Raising a lower bound one three-body moment at a time: 4 electrons in 4 orbitals of the benzenium ion with its C4–H10 bond stretched to 2.00 Å

The benzenium ion (C₆H₇⁺, SMILES C1=C[CH+]C=CC1, with its heavy atoms numbered from the left), with its C4–H10 bond stretched from 1.08 to 2.00 Å. Bond lengths in Å: C3–C4 1.40; C4–C5 1.37. We keep 4 electrons in 4 localized RHF/6-31G* orbitals, and freeze the other 38. Filled in the mean field: 1 = σ(C4–H10), 2 = π(C3–C4–C5). Empty: 3 = π*(C4–C5), 4 = σ*(C4–H10).

Let a_p and b_p remove an up and a down electron from orbital p, and E_pq = a_p†a_q + b_p†b_q. Then H = Σ h_pq E_pq + ½ Σ (pq|rs) (E_pq E_rs − δ_qr E_ps) is defined by these rounded integrals, with h_pq = h_qp and (pq|rs) = (qp|rs) = (rs|pq). Any others are set to zero. That can drop small repulsion integrals, apart from their mean field, which we add to h. With that and the rounding, this H is only a model of the active space. Energies are in millihartree.
h11 = −1719, h22 = −1644, h33 = −1258, h44 = −1457, h14 = −216, h23 = −151
(11|11) = 487, (11|22) = 318, (11|33) = 296, (11|44) = 486, (22|22) = 415, (22|33) = 411, (22|44) = 314, (33|33) = 494, (33|44) = 294, (44|44) = 526
(12|12) = 13, (13|13) = 12, (14|14) = 169, (23|23) = 106, (24|24) = 10, (34|34) = 10
(11|14) = 25, (11|23) = 67, (22|14) = 101, (22|23) = 30, (33|14) = 92, (33|23) = −47, (44|14) = −11, (44|23) = 67
(12|13) = 12, (12|24) = 11, (12|34) = 10, (13|24) = 9, (13|34) = 10, (14|23) = 37, (24|34) = 9

E₀ is the lowest energy of this finite-basis H for N↑ = 2 up and N↓ = 2 down electrons. Write u_p = a_p†a_p and d_p = b_p†b_p for the occupations. ⟨H⟩ is linear in the moments, the expectation values of normal-ordered products, which make up the reduced density matrices (RDMs). As H is real, we can take the state to be real, so that a product and its adjoint have the same moment. We also average every state over exchanging up and down, so that ⟨d1⟩ = ⟨u1⟩ and so on. Minimizing ⟨H⟩ over all values of the moments that meet a chosen set of necessary conditions is a semidefinite program, and gives a lower bound (the variational 2-RDM method, or bootstrap).

The N-representability conditions that we impose are:
- Sum rules: ⟨(N↑ − 2)X⟩ = ⟨(N↓ − 2)X⟩ = 0, where X is 1, a_p†a_q or b_p†b_q.
- Products of occupations have the moments of some probability distribution over determinants. Any other moment has the box bounds ±0.5.
- The square O†O has ⟨O†O⟩ ≥ 0 for every real combination O of the operators in a chosen basis, so that their moment matrix ⟨A†B⟩ is positive semidefinite. It has a block for each way of changing N↑ and N↓, up to exchanging them: a†a (with b†b and 1), a†b, aa, ba, a†a†, a†b†, a and a†. Complete blocks give the P (pair), Q (hole pair) and G (particle–hole) conditions.

This H is small enough to diagonalize, so we do that first. To make a trial state, we take the main kets of the exact lowest state, and optimize and round their amplitudes. This trial state, which we don't normalize, gives an upper bound. In its kets, pq creates the singlet pair a_p†b_q† + a_q†b_p†, and pp creates a_p†b_p†.
ψ = 50|11 22⟩ − 14|22 44⟩ − 7|11 33⟩ + 2|12 34⟩ + 2|33 44⟩ − |11 23⟩ − |14 22⟩
Its energy is U ≈ −4643.412, and its correlation energy, counted from its first ket, is 65. The orbitals hold 1.85, 1.96, 0.04 and 0.15 electrons. By the gap we mean U minus the lower bound, and by a gain or loss a rise or fall of the lower bound.

Let T be a product that moves one or two electrons, and let Π project on a pattern of occupations of some spin orbitals that T leaves alone, its spectators. The Cauchy–Schwarz inequality gives |⟨ΠT⟩| ≤ √(⟨ΠT†T⟩⟨ΠTT†⟩), which is the condition from a 2×2 moment matrix. For T = a1†a2, say, T†T = u2(1 − u1) and TT† = u1(1 − u2). So the right side has the probabilities of the determinants that ΠT acts on and leads to, and our distribution gives both. With one spectator for a T that moves two electrons, or two for a T that moves one, the left sides for all the patterns share a single new three-body moment z: the average of T times the spectators' occupations. Each confines z to an interval, and if the intervals don't meet, the minimizer is ruled out.

We start with these operators in the basis:
Complete blocks: aa, ba, a†a†, a†b†
The bound is then −4695.4.

At each step we add one three-body moment with its inequalities. A candidate's conflict is the highest lower end of its intervals minus the lowest upper end, which is never positive in a true state. We work it out for every new moment whose patterns can all occur. Where it is positive, we shortlist the moments with the largest conflicts, the best by a cheap score that uses ψ, and a few at random. We try each candidate by solving again, and keep the best. Those that we show or work through are picked afterwards: the winner, and a random sample of the others. Choices are made before rounding, and ties or very near ties are broken arbitrarily. Gains, losses and computed bounds follow from the rounded gaps, so a very small gain or loss shows as zero. Moments, matrix entries, weights and other diagnostics are each rounded from unrounded values, so they can disagree in the last digits, or show as zero when small. Numbers are computed in floating point unless they are called proved. Proved bounds are rounded outwards, and the windows between them come from the printed numbers, as do percentages. By the minimizer we mean the optimal moments, taken near their analytic centre if they aren't unique.

Step 1. The gap is 52.0. We try 13 candidates, and show 9.
The off-diagonal moments that lower the minimizer's energy most, relative to ψ, are ⟨a1†b2†b3a4⟩ = −0.26 (−0.04 in ψ; coefficient 148 in ⟨H⟩, counting every term with this moment), ⟨a1†a2†a4a3⟩ = 0.27 (0.00 in ψ; coefficient −112 in ⟨H⟩), ⟨a2†b2†b3a3⟩ = −0.26 (−0.14 in ψ; coefficient 212 in ⟨H⟩) and ⟨d1a2†a3⟩ = −0.044 (−0.016 in ψ; coefficient 268 in ⟨H⟩).
The minimizer's likeliest determinants, leaving out mirror images, have these probabilities (and in ψ): u1u2d1d2 0.92 (0.90), u3u4d3d4 0.076 (0.0014), u1u2d1d3 0.0021 (0.0004), u2u4d3d4 0.0009 (0.0000).
(a) Take T = a1†a2†a4a3 and z = ⟨d4T⟩. The minimizer has ⟨T⟩ = 0.27 (0.00 in ψ; coefficient −112 in ⟨H⟩).
For d4 = 1, |z| ≤ √(0.076 × 0.000066) = 0.00.
For d4 = 0, |⟨T⟩ − z| ≤ √(0.000066 × 0.92) = 0.01, so 0.26 ≤ z ≤ 0.28.
The conflict is 0.26, and adding z gains 15.0.
(b) Take T = a1†b1†b4a4 and z = ⟨u2T⟩. The minimizer has ⟨T⟩ = −0.27 (−0.258 in ψ; coefficient 338 in ⟨H⟩).
For u2 = 1, |z| ≤ √(0.00091 × 0.92) = 0.03.
For u2 = 0, |⟨T⟩ − z| ≤ √(0.076 × 0.0021) = 0.01, so −0.28 ≤ z ≤ −0.26.
The conflict is 0.23, and adding z gains 16.2.
Other candidates:
T | spectators | conflict | gain
a1†a2†a4a3 | d2 | 0.22 | 13.7
a1†b1†b4a4 | u3 | 0.23 | 16.2
a1†b2†b3a4 | u2 | 0.22 | 13.5
a1†b2†b3a4 | u3 | 0.22 | 13.5
a1†b2†b3a4 | d1 | 0.25 | 14.7
a1†b2†b3a4 | d4 | 0.25 | 14.7
a2†b2†b3a3 | u4 | 0.26 | 15.2
We keep T = a1†b1†b4a4 with spectator u2.

Step 2. The gap is 35.8. We try 16 candidates, and show 8.
Take T = a1†a2†a4a3 and z = ⟨d3T⟩. The minimizer has ⟨T⟩ = 0.154 (0.00 in ψ; coefficient −112 in ⟨H⟩).
For d3 = 1, |z| ≤ √(0.027 × 0.0012) = 0.006.
For d3 = 0, |⟨T⟩ − z| ≤ √(0.00113 × 0.86) = 0.031, so 0.123 ≤ z ≤ 0.185.
The conflict is 0.117, and adding z gains 5.4.
Other candidates:
T | spectators | conflict | gain
a1†a4 | u3, d4 | 0.023 | 0.1
a1†a4 | d1, d2 | 0.022 | 0.1
a1†a4 | d3, d4 | 0.022 | 0.1
a1†a3†a4a2 | d2 | 0.030 | 2.5
a1†b2†b1a3 | u2 | 0.0043 | 0.1
a1†b2†b3a4 | u2 | 0.12 | 5.1
a1†b3†b4a3 | d1 | 0.0034 | 0.1
We keep T = a1†a2†a4a3 with spectator d3.

Step 3. The gap is 30.4. We try 14 candidates, and show 8.
Off the diagonal, the energy is lowered most by ⟨a1†a2†a4a3⟩ = 0.12 (0.00 in ψ; coefficient −112 in ⟨H⟩), ⟨a1†b2†b3a4⟩ = −0.13 (−0.04 in ψ; coefficient 148 in ⟨H⟩), ⟨a1†b1†b4a4⟩ = −0.29 (−0.26 in ψ; coefficient 338 in ⟨H⟩) and ⟨a2†b2†b3a3⟩ = −0.20 (−0.14 in ψ; coefficient 212 in ⟨H⟩).
Take T = a1†b2†b3a4 and z = ⟨d1T⟩. The minimizer has ⟨T⟩ = −0.128 (−0.04 in ψ; coefficient 148 in ⟨H⟩).
For d1 = 1, |z| ≤ √(0.00237 × 0.86) = 0.045.
For d1 = 0, |⟨T⟩ − z| ≤ √(0.018 × 0) = 0.000, so −0.128 ≤ z ≤ −0.128.
The conflict is 0.083, and adding z gains 2.7.
Other candidates:
T | spectators | conflict | gain
a2†a3 | u1, d3 | 0.041 | 0.2
a2†a3 | u4, d2 | 0.041 | 0.2
a2†a3 | d1, d2 | 0.045 | 0.4
a2†a3 | d1, d3 | 0.045 | 0.4
a1†a2†a4a3 | d4 | 0.077 | 0.7
a1†b2†b3a4 | d4 | 0.083 | 2.7
a1†b2†b4a2 | d3 | 0.0040 | 0.1
We keep T = a1†b2†b3a4 with spectator d1.

Step 4. The gap is 27.65. We try 19 candidates, and show 8.
The minimizer's likeliest determinants, leaving out mirror images, have these probabilities (and in ψ): u1u2d1d2 0.86 (0.90), u2u4d2d4 0.081 (0.071), u1u3d3d4 0.016 (0.0000), u1u3d1d3 0.011 (0.018), u1u2d3d4 0.0052 (0.0000), u2u4d3d4 0.0033 (0.0000), u1u3d2d4 0.0002 (0.0014).
Take T = a1†b2†b3a4 and z = ⟨u2T⟩. The minimizer has ⟨T⟩ = −0.120 (−0.04 in ψ; coefficient 148 in ⟨H⟩).
For u2 = 1, |z| ≤ √(0.00352 × 0.86) = 0.055.
For u2 = 0, |⟨T⟩ − z| ≤ √(0.016 × 0.00020) = 0.002, so −0.122 ≤ z ≤ −0.118.
The conflict is 0.063, and adding z gains 0.73.
Other candidates:
T | spectators | conflict | gain
a1†a4 | u2, d4 | 0.022 | 0.06
a2†a3 | u1, d1 | 0.017 | 0.40
a2†a3 | u1, d3 | 0.020 | 0.07
a2†a3 | u4, d1 | 0.017 | 0.40
a2†a3 | u4, d3 | 0.020 | 0.07
a1†b2†b4a3 | d1 | 0.046 | 0.43
a1†b2†b4a3 | d3 | 0.046 | 0.43
We keep T = a1†b2†b3a4 with spectator u2.

Step 5. The gap is 26.92. We try 15 candidates, and show 11.
Off the diagonal, the energy is lowered most by ⟨a2†b2†b3a3⟩ = −0.20 (−0.14 in ψ; coefficient 212 in ⟨H⟩), ⟨a1†a2†a4a3⟩ = 0.09 (0.00 in ψ; coefficient −112 in ⟨H⟩), ⟨a1†b2†b3a4⟩ = −0.10 (−0.04 in ψ; coefficient 148 in ⟨H⟩) and ⟨a1†b1†b4a4⟩ = −0.284 (−0.258 in ψ; coefficient 338 in ⟨H⟩).
(a) Take T = a1†b2†b4a3 and z = ⟨u4T⟩. The minimizer has ⟨T⟩ = −0.070 (−0.038 in ψ; coefficient 36 in ⟨H⟩).
For u4 = 1, |z| ≤ √(0 × 0) = 0.000.
For u4 = 0, |⟨T⟩ − z| ≤ √(0 × 0.86) = 0.000, so −0.070 ≤ z ≤ −0.070.
The conflict is 0.070, and adding z gains 0.92.
(b) Take T = a1†b3†b2a4 and z = ⟨u2T⟩. The minimizer has ⟨T⟩ = −0.051 (0.00 in ψ; coefficient 148 in ⟨H⟩).
For u2 = 1, |z| ≤ √(0.077 × 0.0013) = 0.010.
For u2 = 0, |⟨T⟩ − z| ≤ √(0.0097 × 0.033) = 0.018, so −0.069 ≤ z ≤ −0.033.
The conflict is 0.023, and adding z gains 1.63.
Other candidates:
T | spectators | conflict | gain
a2†a3 | d1, d2 | 0.010 | 0.01
a2†a3 | d2, d4 | 0.010 | 0.01
a1†a3†a4a2 | d2 | 0.020 | 1.52
a1†a3†a4a2 | d3 | 0.020 | 1.52
a1†b2†b1a2 | u3 | 0.015 | 0.52
a1†b2†b4a3 | u2 | 0.070 | 0.92
a1†b2†b4a3 | d1 | 0.070 | 0.91
a1†b3†b2a4 | u3 | 0.023 | 1.63
a1†b3†b4a2 | d2 | 0.016 | 0.05
We keep T = a1†b3†b2a4 with spectator u2.

Step 6. The gap is 25.29. We try 14 candidates, and show 10.
Take T = a1†a3†a4a2 and z = ⟨d2T⟩. The minimizer has ⟨T⟩ = 0.0483 (−0.02 in ψ; coefficient −108 in ⟨H⟩).
For d2 = 1, |z| ≤ √(0.0705 × 0.00318) = 0.0150.
For d2 = 0, |⟨T⟩ − z| ≤ √(0.01188 × 0.0283) = 0.0183, so 0.0300 ≤ z ≤ 0.0666.
The conflict is 0.0150, and adding z gains 1.09.
Other candidates:
T | spectators | conflict | gain
a1†a3†a4a2 | d3 | 0.015 | 1.09
a1†b1†b2a2 | u4 | 0.0089 | 0.12
a1†b1†b3a3 | u4 | 0.019 | 0.12
a1†b2†b4a3 | u2 | 0.073 | 0.91
a1†b2†b4a3 | u4 | 0.073 | 0.91
a1†b2†b4a3 | d1 | 0.073 | 0.91
a1†b2†b4a3 | d3 | 0.073 | 0.91
a2†b4†b2a4 | u1 | 0.021 | 0.05
a2†b4†b2a4 | u3 | 0.021 | 0.05
We keep T = a1†a3†a4a2 with spectator d2.

Step 7. The gap is 24.20. We try 17 candidates, and show 9.
Off the diagonal, the energy is lowered most by ⟨a1†a2†a4a3⟩ = 0.12 (0.00 in ψ; coefficient −112 in ⟨H⟩), ⟨a1†b2†b3a4⟩ = −0.12 (−0.04 in ψ; coefficient 148 in ⟨H⟩), ⟨d1a2†a3⟩ = −0.06 (−0.02 in ψ; coefficient 268 in ⟨H⟩) and ⟨u2a1†a4⟩ = −0.038 (−0.012 in ψ; coefficient 360 in ⟨H⟩).
The minimizer's likeliest determinants, leaving out mirror images, have these probabilities (and in ψ): u1u2d1d2 0.86 (0.90), u2u4d2d4 0.066 (0.071), u1u3d1d3 0.016 (0.018), u1u3d3d4 0.0085 (0.0000), u2u4d3d4 0.0085 (0.0000), u1u3d2d4 0.0073 (0.0014), u1u2d3d4 0.0054 (0.0000).
(a) Take T = a1†b2†b4a3 and z = ⟨u2T⟩. The minimizer has ⟨T⟩ = −0.068 (−0.038 in ψ; coefficient 36 in ⟨H⟩).
For u2 = 1, |z| ≤ √(0 × 0.86) = 0.000.
For u2 = 0, |⟨T⟩ − z| ≤ √(0 × 0) = 0.000, so −0.068 ≤ z ≤ −0.068.
The conflict is 0.068, and adding z gains 0.80.
(b) Take T = a1†b4†b2a3 and z = ⟨d1T⟩. The minimizer has ⟨T⟩ = 0.0179 (0.000 in ψ; coefficient 36 in ⟨H⟩).
For d1 = 1, |z| ≤ √(0.0054 × 0) = 0.0000.
For d1 = 0, |⟨T⟩ − z| ≤ √(0 × 0.0054) = 0.0000, so 0.0179 ≤ z ≤ 0.0179.
The conflict is 0.0179, and adding z gains 0.07.
Other candidates:
T | spectators | conflict | gain
a1†b2†b4a3 | u4 | 0.068 | 0.80
a1†b2†b4a3 | d1 | 0.068 | 0.79
a1†b4†b3a2 | u3 | 0.018 | 0.07
a1†b4†b3a2 | u4 | 0.018 | 0.07
a1†b4†b3a3 | u4 | 0.00051 | 0.01
a3†b4†b3a4 | u1 | 0.020 | 0.68
a3†b4†b3a4 | u2 | 0.020 | 0.68
We keep T = a1†b2†b4a3 with spectator u2.

Step 8. The gap is 23.40. We try 17 candidates, and show 7.
(a) Take T = a1†b2†b1a3 and z = ⟨u2T⟩. The minimizer has ⟨T⟩ = −0.021 (−0.001 in ψ; coefficient 48 in ⟨H⟩).
For u2 = 1, |z| ≤ √(0.00017 × 0) = 0.000.
For u2 = 0, |⟨T⟩ − z| ≤ √(0.0078 × 0.00017) = 0.001, so −0.022 ≤ z ≤ −0.020.
The conflict is 0.020, and adding z gains 0.24.
(b) Take T = a1†b4†b3a2 and z = ⟨d1T⟩. The minimizer has ⟨T⟩ = −0.0189 (0.000 in ψ; coefficient 40 in ⟨H⟩).
For d1 = 1, |z| ≤ √(0.0085 × 0) = 0.0000.
For d1 = 0, |⟨T⟩ − z| ≤ √(0 × 0.0085) = 0.0000, so −0.0189 ≤ z ≤ −0.0189.
The conflict is 0.0189, and adding z gains 0.07.
Other candidates:
T | spectators | conflict | gain
a1†b2†b1a3 | u4 | 0.020 | 0.24
a1†b2†b1a3 | d3 | 0.020 | 0.24
a2†b2†b3a3 | u4 | 0.0039 | 0.24
a1†b4†b2a3 | u2 | 0.019 | 0.07
a1†b4†b2a3 | u4 | 0.019 | 0.07
We keep T = a1†b2†b1a3 with spectator u2.

With 8 three-body moments, the bound is −4666.57 and the gap is 23.16. We stop here, because our limited search finds no candidate that gains much, though a wider one might. This is what each of the earlier moments is now worth:
T | spectators | gain when added | loss if removed now
a1†b1†b4a4 | u2 | 16.2 | 2.58
a1†a2†a4a3 | d3 | 5.4 | 2.81
a1†b2†b3a4 | d1 | 2.7 | 4.24
a1†b2†b3a4 | u2 | 0.73 | 1.02
a1†b3†b2a4 | u2 | 1.63 | 1.19
a1†a3†a4a2 | d2 | 1.09 | 0.98
a1†b2†b4a3 | u2 | 0.80 | 0.91
Adding all the 232 other such moments whose patterns can all occur would leave a gap of 22.28.
For comparison, complete P, Q and G conditions with our distribution over determinants but none of these inequalities would leave a gap of 1.993. Adding the T1 and T2 conditions as well, ⟨O†O + OO†⟩ ≥ 0 for every cubic O, would leave 0.341.

The sum-of-squares certificate for the conditions that we chose, rounded to rational numbers and verified in exact arithmetic, proves E₀ ≥ −4666.58.

With the trial state, we have proved −4666.58 ≤ E₀ ≤ −4643.41, a window of 23.17, or 36% of ψ's correlation energy. Our earlier diagonalization gave E₀ ≈ −4643.71, so the lower bound is off by 22.87 and the upper by 0.30.